Young-diagram inequalities for the SU(3) chain of linked pentagons

For each n ∈ ℤ, the sites aₙ, bₙ, cₙ, dₙ and fₙ have three states (colours), P swaps two sites, and

H = Σₙ [−2 [P(aₙ, bₙ) + P(bₙ, dₙ) + P(dₙ, fₙ) + P(aₙ, cₙ) + P(cₙ, fₙ)] + P(fₙ, aₙ₊₁)].

Bound the ground-state energy per cell, e, in exact rationals.

Bounds and percentage ranges are rounded outwards (lower ends down, upper ends up). The gap and percentages come from the printed bounds.

Averaged over n, let x = ⟨P(aₙ, bₙ) + P(dₙ, fₙ)⟩/2, y = ⟨P(bₙ, dₙ)⟩, z = ⟨P(aₙ, cₙ) + P(cₙ, fₙ)⟩/2 and u = ⟨P(fₙ, aₙ₊₁)⟩, so that e = −4x − 2y − 4z + u. A block here is two groups of sites, with one coupling inside each and one between them. The sum P(A) of all swaps in a group equals Σ(column − row) over the boxes of its Young diagram, which has at most three rows and is written by row lengths. The swaps across are P(A; B) = P(A ∪ B) − P(A) − P(B), and α⊗β → γ gives the diagrams of A, B and A ∪ B. A block's lowest level, averaged over its images under the lattice's symmetries, is a linear inequality on the means, and a linear program combines these.

Single bonds give x ≤ 1, y ≤ 1, z ≤ 1 and u ≥ −1, so e ≥ −4 − 2 − 4 − 1 = −11. Such blocks of three, four, five or six gain nothing in x, y, z and u alone.

All two-group blocks of up to six among seven consecutive sites (ordered a₁, b₁, c₁, d₁, f₁, a₂, …), with 18 unknowns, stay at −11.

From above, take products of antisymmetrized blocks. A swap is −1 inside one, and between blocks its mean is the chance of equal colours. Periods of 1 and 2 cells were searched.
- Single sites, repeated every two cells: give colour 1 to a₁, b₁, c₁, d₁, f₁ and colour 2 to a₂, b₂, c₂, d₂, f₂. Then x = 1, y = 1, z = 1 and u = 0, so e ≤ −10.
- Pairs: nothing lower was found.
- Up to three sites: nothing lower was found.

Numerically, weighted clusters of 9 sites certify e ≥ −10.314 (1 s for the best cluster tried), and a matrix-product state of bond dimension 32 certifies e ≤ −10.223 (4 s). The gap between the rational bounds −11 and −10 is 1.00, about 14% of the best upper bound's depth below the infinite-temperature energy of −3. By the numerical bounds, the rational lower bound's own error is 68 to 78% of that gap.

The matrix-product state has x = 0.9865, y = 0.9962, z = 0.9827 and u = −0.3543 (uncertified). Its excess over −11 is the sum of each inequality's slack times its multiplier:

inequality | slack | multiplier | product
x ≤ 1 | 0.0135 | 4 | 0.0540
y ≤ 1 | 0.0038 | 2 | 0.0076
z ≤ 1 | 0.0173 | 4 | 0.0692
u ≥ −1 | 0.6457 | 1 | 0.6457

These products, from the rounded means, add up to 0.7765.